Casimir bounds for spins 2 and 5/2 on a trivalent cage of 4 triangles, 2 pentagons, 2 hexagons and 2 heptagons

Sites 1, 2, 4, 6, 7, 10, 11, 13, 15, 16 have spin s = 5/2; sites 3, 5, 8, 9, 12, 14 have spin s = 2. H = Σ J Sᵢ·Sⱼ over 24 bonds:
J = 1 on the path 1–2–…–16, 1–3, 1–6, 2–9, 4–13, 5–7, 8–15, 10–12, 11–16, 14–16
Bound E₀, the lowest of its 9.4×10¹¹ energies, by splitting H into solvable pieces.

Bounds are rounded outwards (lower ones down, upper ones up). Gaps, the slack and its shares come from the printed numbers.

If H is a sum of pieces, E₀ is at least the sum of their lowest eigenvalues. S(A) sums the spins on the sites A, so S(A)² = Σ s(s+1) + 2Σ Sᵢ·Sⱼ. Two such spins of sizes a and b, coupled to c (written a ⊗ b → c), have S(A)·S(B) = [c(c+1) − a(a+1) − b(b+1)]/2. Images are under the 4 symmetries generated by (1 6)(2 7)(3 5)(8 9)(10 15)(11 16)(12 14) and (1 11)(2 10)(3 12)(4 13)(5 14)(6 16)(7 15).

Minimizing each bond, E₀ ≥ −7×(5/2)×(5/2 + 1) − 16×2×(5/2 + 1) − 2×(2 + 1) = −179.25. That would need S₁·S(2,3,6) = −2×8.75 − 7 = −24.5, below its minimum −20.

A star is a site with some of its neighbours. A linear program shares the couplings among stars:
  0.5 S₁·S(2,3,6) ≥ −0.5×(5/2)×(7 + 1) = −10; likewise S₆·S(1,5,7), S₁₁·S(10,12,16) and S₁₆·S(11,14,15)
  0.5 S₂·S(1,3,9) ≥ −0.5×(5/2)×(13/2 + 1) = −9.375; likewise S₇·S(5,6,8), S₁₀·S(9,11,12) and S₁₅·S(8,14,16)
  0.5 S₃·S(1,2,4) ≥ −0.5×2×(15/2 + 1) = −8.5; likewise S₅·S(4,6,7), S₁₂·S(10,11,13) and S₁₄·S(13,15,16)
  0.5 S₄·S(3,5,13) ≥ −0.5×(5/2)×(13/2 + 1) = −9.375; likewise S₁₃·S(4,12,14)
  0.5 S₈·S(7,9,15) ≥ −0.5×2×(7 + 1) = −8; likewise S₉·S(2,8,10)
Pairs in several pieces get their full J: 2×0.5 = 1 on 1–2, 1–3, 1–6, 2–3, 2–9, 3–4, 4–13, 8–9 (and pairs equivalent by symmetry). So E₀ ≥ −4×10 − 4×9.375 − 4×8.5 − 2×9.375 − 2×8 = −146.25. No weights do better: ⟨Sᵢ·Sⱼ⟩ = −6.75 on 1–2, 6–7, 10–11, 15–16; −5 on 1–3, 2–9, 3–4, 4–5, 5–6, 7–8, 8–15, 9–10, 11–12, 12–13, 13–14, 14–16; −8.25 on 1–6, 11–16; −7 on 2–3, 5–7, 10–12, 14–15; −8.75 on 4–13; −6 on 8–9 obeys all such inequalities at this energy. But it makes S(1,2,3)² = 23.5 + 2×(−6.75 − 5 − 7) = −14, below its minimum 0.

Adding triangles:
  0.5 S₄·S(3,5,13) ≥ −0.5×(5/2)×(13/2 + 1) = −9.375; likewise S₁₃·S(4,12,14)
  0.5 S₈·S(7,9,15) ≥ −0.5×2×(7 + 1) = −8; likewise S₉·S(2,8,10)
  0.5 S(1,2,3)² ≥ 0; likewise S(5,6,7)², S(10,11,12)² and S(14,15,16)²
  0.5 S₄·S(3,5) ≥ −0.5×(5/2)×(4 + 1) = −6.25; likewise S₁₃·S(12,14)
  0.5 S₈·S(7,15) ≥ −0.5×2×(5 + 1) = −6; likewise S₉·S(2,10)
  S₁·S₆ ≥ −(5/2)×(5/2 + 1) = −8.75; likewise S₁₁·S₁₆
Pairs in several pieces get their full J: 2×0.5 = 1 on 2–9, 3–4, 4–13, 8–9 (and pairs equivalent by symmetry). Subtract the squares' s(s+1) terms, 4×8.75 + 2×6 = 47. So E₀ ≥ −2×9.375 − 2×8 − 2×6.25 − 2×6 − 2×8.75 − 47 = −123.75.

Any state's mean energy bounds E₀ from above. A collinear state with 2, 3, 5, 6, 8, 10, 13, 16 down frustrates 2–3, 5–6, 11–12, 14–15 and gives −7×6.25 − 12×5 − 4 + 4×5 = −87.75. In a coupled state Sᵢ acts as gᵢS(A) (projection theorem), with g = 1 at first. Joining A to B adds the energy K times the product S(A)·S(B), where K = Σ J gᵢgⱼ over the bonds between them:
  Align S(1,7) to 5: g = 1/2.
  Align S(2,8) to 9/2: g = 4/9 for s = 2 and 5/9 for s = 5/2.
  Align S(3,5,13) to 13/2: g = 4/13 for s = 2 and 5/13 for s = 5/2.
  Align S(9,15) to 9/2: g = 4/9 for s = 2 and 5/9 for s = 5/2.
  Align S(10,16) to 5: g = 1/2.
  Align S(12,14) to 4: g = 1/2.
  S(1,7) with S₆, 5 ⊗ 5/2 → 5/2: product (8.75 − 30 − 8.75)/2 = −15, K = 2×1×(1/2) = 1, energy −15; g scales by (30 − 15)/8.75 = 12/7 and −5/7.
  S(1,6,7) with S(9,15), 5/2 ⊗ 9/2 → 7: product (56 − 8.75 − 24.75)/2 = 11.25, K = 0, energy 0; g scales by (8.75 + 11.25)/56 = 5/14 and 9/14.
  S(1,6,7,9,15) with S(2,8), 7 ⊗ 9/2 → 5/2: product (8.75 − 56 − 24.75)/2 = −36, K = 1×(15/49)×(5/9) + 1×(15/49)×(4/9) + 1×(2/7)×(5/9) + 1×(2/7)×(4/9) + 1×(5/14)×(4/9) = 331/441, energy −1324/49; g scales by (56 − 36)/8.75 = 16/7 and −9/7.
  S(3,5,13) with S₄, 13/2 ⊗ 5/2 → 4: product (20 − 48.75 − 8.75)/2 = −18.75, K = 2×1×(4/13) + 1×(5/13) = 1, energy −18.75; g scales by (48.75 − 18.75)/20 = 3/2 and −1/2.
  S(1,2,6,7,8,9,15) with S₁₁, 5/2 ⊗ 5/2 → 5: product (30 − 8.75 − 8.75)/2 = 6.25, K = 0, energy 0; g scales by 1/2 and 1/2.
  S(1,2,6,7,8,9,11,15) with S(10,16), 5 ⊗ 5 → 2: product (6 − 30 − 30)/2 = −27, K = 1×(16/49)×(1/2) + 2×1×(1/2)×(1/2) + 1×(20/49)×(1/2) = 85/98, energy −2295/98; g scales by 1/2 and 1/2.
  S(1,2,6…11,15,16) with S(3,4,5,13), 2 ⊗ 4 → 6: product (42 − 6 − 20)/2 = 8, K = 2×1×(60/343)×(6/13) + 1×(−5/28)×(6/13) + 1×(−50/343)×(6/13) = 15/1274, energy 60/637; g scales by (6 + 8)/42 = 1/3 and 2/3.
  S(1…11,13,15,16) with S(12,14), 6 ⊗ 4 → 2: product (6 − 42 − 20)/2 = −28, K = 3×1×(1/12)×(1/2) + 2×1×(5/13)×(1/2) + 1×(10/147)×(1/2) = 8311/15288, energy −8311/546.
So E₀ ≤ −15 − 1324/49 − 18.75 − 2295/98 + 60/637 − 8311/546 < −99.31, with S = 2.

method | certified E₀ | relative gap to −107.02
24 bonds | ≥ −179.25 | 67%
+ 64 stars | ≥ −146.25 | 37%
+ 4 triangles | ≥ −123.75 | 16%
+ mixtures of S(A)², S(B)², S(A)·S(B) on pairs, ≤ 6 connected sites, stars or bicliques (0.8 s) | ≥ −117.44 | 9.7%
SDP, ⟨O†O⟩ ≥ 0 for O linear in the spins (36 moments, <0.1 s) | ≥ −132.70 | 24%
SDP, O quadratic (1920 moments, 6 s) | ≥ −108.74 | 1.6%
collinear | ≤ −87.75 | 18%
coupled | ≤ −99.31 | 7.2%
matrix-product state (80 multiplets kept, S = 0, 8 s) | ≤ −107.02 | 0

Uncertified ⟨Sᵢ·Sⱼ⟩, averaged over images, in the matrix-product state (coupled state in brackets): −6.24 (−6.47) on 1–2, −1.18 (−0.56) on 1–3, −7.00 (−7.13) on 1–6, −2.16 (−0.53) on 2–3, −5.26 (−5.18) on 2–9, −5.72 (−5.58) on 3–4, −6.56 (−7.21) on 4–13, −4.25 (−4.57) on 8–9. The last split's slack, −107.02 + 123.75 = 16.73, divides among its pieces by how far their means in that state (from unrounded correlations) exceed their minima:
piece | mean | minimum | share with images
0.5 S(1,2,3)² | 2.18 | 0 | 52%
S₁·S₆ | −7.0 | −8.75 | 21%
0.5 S₈·S(7,15) | −5.26 | −6 | 9%
0.5 S₈·S(7,9,15) | −7.39 | −8 | 7%
0.5 S₄·S(3,5) | −5.72 | −6.25 | 6%
0.5 S₄·S(3,5,13) | −9.00 | −9.375 | 4%
Rounding makes the shares total 99%.